An angle-dependent inverse-square term in two dimensions

(a) In polar coordinates in two dimensions, let K = −∇² − 4/r + V(θ)/r² with V = −(1/10) cos 2θ (ħ²/2m = 1). Decide whether K is bounded below among states odd in θ, and if so enclose its lowest energy E₀ there.
(b) As in (a), with V = −(1/5) cos 2θ.
(c) As in (a), with V = −2 cos 2θ.

Bounds are rounded outwards (lower ones down, upper ones up). Gaps and percentages come from the rounded numbers as printed.

(a) Let Λ be the lowest level among states odd in θ of the angular operator H = −d²/dθ² + V. The radial problem has Λ/r², so by Hardy's inequality K is bounded below in this sector if Λ > 0, and not if Λ < 0. Writing ψ = f(θ) sin θ turns H into −Δ + V on f, where Δf = f″ + 2f′ cot θ, with weight sin²θ, and V gains the constant 1. With c = cos θ ∈ [−1, 1] and the constant 1 included, V = 11/10 − c²/5.

For real W(θ), integrating ‖f′ + Wf‖² by parts gives H = A†A + U, with A = d/dθ + W and U = V + div W − W², where div W = W′ + 2W cot θ. As A†A ≥ 0, Λ ≥ inf U, and a number lies under U if the difference can be written with no negative term. With W = ac sin θ, U = a²c⁴ + (−a² + 4a − 1/5)c² + 11/10 − a, and inf U is largest near a = 0.0503. For W = (c/20) sin θ,
  div W = c²/5 − 1/20 and W² = c²/400 − c⁴/400
  U = c⁴/400 − c²/400 + 21/20
  U − 1679/1600 = c⁴/400 − c²/400 + 1/1600 = (1/400)(c² − 1/2)² ≥ 0
so Λ ≥ 1679/1600 > 1.04937.

Take f = 1 + c²/24, so that f′ = −(c/12) sin θ. Averaging over the normalized measure, ⟨cⁿ⁺²⟩/⟨cⁿ⟩ = (n + 1)/(n + 4) and odd moments vanish, so ⟨c²⟩ = 1/4, ⟨c⁴⟩ = 1/8 and ⟨c⁶⟩ = 5/64. Then
  norm = ⟨c⁴/576 + c²/12 + 1⟩ = 1/4608 + 1/48 + 1 = 4705/4608
  kinetic = ⟨−c⁴/144 + c²/144⟩ = −1/1152 + 1/576 = 1/1152
  potential = ⟨−c⁶/2880 − 17c⁴/1152 − 13c²/120 + 11/10⟩ = −1/36864 − 17/9216 − 13/480 + 11/10 = 4387/4096
and Λ ≤ (1/1152 + 4387/4096)/(4705/4608) = 7903/7528 < 1.04982.

So K is bounded below in this sector. Its Friedrichs extension has E₀ = −16/(1 + 2√Λ)², which increases with Λ: E₀ ≥ −16/(1 + 2√(1679/1600))² > −1.72135 and E₀ ≤ −16/(1 + 2√(7903/7528))² < −1.72086.

So −1.72135 ≤ E₀ ≤ −1.72086, a gap of 0.028% of the binding energy. Numerically (uncertified) E₀ ≈ −1.721002. On the same scale the lower bound misses it by 0.020%, and the upper by 0.0083%.

(b) With c = cos θ ∈ [−1, 1] and the constant 1 included, V = 6/5 − 2c²/5.

With W = ac sin θ, U = a²c⁴ + (−a² + 4a − 2/5)c² + 6/5 − a, and inf U is largest near a = 0.101. For W = (c/10) sin θ,
  div W = 2c²/5 − 1/10 and W² = c²/100 − c⁴/100
  U = c⁴/100 − c²/100 + 11/10
  U − 439/400 = c⁴/100 − c²/100 + 1/400 = (1/100)(c² − 1/2)² ≥ 0
so Λ ≥ 439/400 = 1.0975.

Take f = 1 + c²/16, so that f′ = −(c/8) sin θ. Averaging over the normalized measure, ⟨cⁿ⁺²⟩/⟨cⁿ⟩ = (n + 1)/(n + 4) and odd moments vanish, so ⟨c²⟩ = 1/4, ⟨c⁴⟩ = 1/8 and ⟨c⁶⟩ = 5/64. Then
  norm = ⟨c⁴/256 + c²/8 + 1⟩ = 1/2048 + 1/32 + 1 = 2113/2048
  kinetic = ⟨−c⁴/64 + c²/64⟩ = −1/512 + 1/256 = 1/512
  potential = ⟨−c⁶/640 − 29c⁴/640 − c²/4 + 6/5⟩ = −1/8192 − 29/5120 − 1/16 + 6/5 = 9271/8192
and Λ ≤ (1/512 + 9271/8192)/(2113/2048) = 9287/8452 < 1.09880.

So K is bounded below in this sector. Its Friedrichs extension has E₀ = −16/(1 + 2√Λ)², which increases with Λ: E₀ ≥ −16/(1 + 2√(439/400))² > −1.67007 and E₀ ≤ −16/(1 + 2√(9287/8452))² < −1.66873.

So −1.67007 ≤ E₀ ≤ −1.66873, a gap of 0.080% of the binding energy. Numerically (uncertified) E₀ ≈ −1.668795. On the same scale the lower bound misses it by 0.076%, and the upper by 0.0039%.

(c) With c = cos θ ∈ [−1, 1] and the constant 1 included, V = 3 − 4c².

With W = ac sin θ, U = a²c⁴ + (−a² + 4a − 4)c² + 3 − a, and inf U is largest near a = 1.07. For W = c sin θ,
  div W = 4c² − 1 and W² = c² − c⁴
  U = c⁴ − c² + 2
  U − 7/4 = c⁴ − c² + 1/4 = (c² − 1/2)² ≥ 0
so Λ ≥ 7/4 = 1.75.

Take f = 1 + 2c²/3, so that f′ = −(4c/3) sin θ. Averaging over the normalized measure, ⟨cⁿ⁺²⟩/⟨cⁿ⟩ = (n + 1)/(n + 4) and odd moments vanish, so ⟨c²⟩ = 1/4, ⟨c⁴⟩ = 1/8 and ⟨c⁶⟩ = 5/64. Then
  norm = ⟨4c⁴/9 + 4c²/3 + 1⟩ = 1/18 + 1/3 + 1 = 25/18
  kinetic = ⟨−16c⁴/9 + 16c²/9⟩ = −2/9 + 4/9 = 2/9
  potential = ⟨−16c⁶/9 − 4c⁴ + 3⟩ = −5/36 − 1/2 + 3 = 85/36
and Λ ≤ (2/9 + 85/36)/(25/18) = 93/50 = 1.86.

So K is bounded below in this sector. Its Friedrichs extension has E₀ = −16/(1 + 2√Λ)², which increases with Λ: E₀ ≥ −16/(1 + 2√(7/4))² = −16/(1 + √7)² > −1.20378 and E₀ ≤ −16/(1 + 2√(93/50))² < −1.15147.

So −1.20378 ≤ E₀ ≤ −1.15147, a gap of 4.5% of the binding energy. Numerically (uncertified) E₀ ≈ −1.151875. On the same scale the lower bound misses it by 4.5%, and the upper by 0.035%.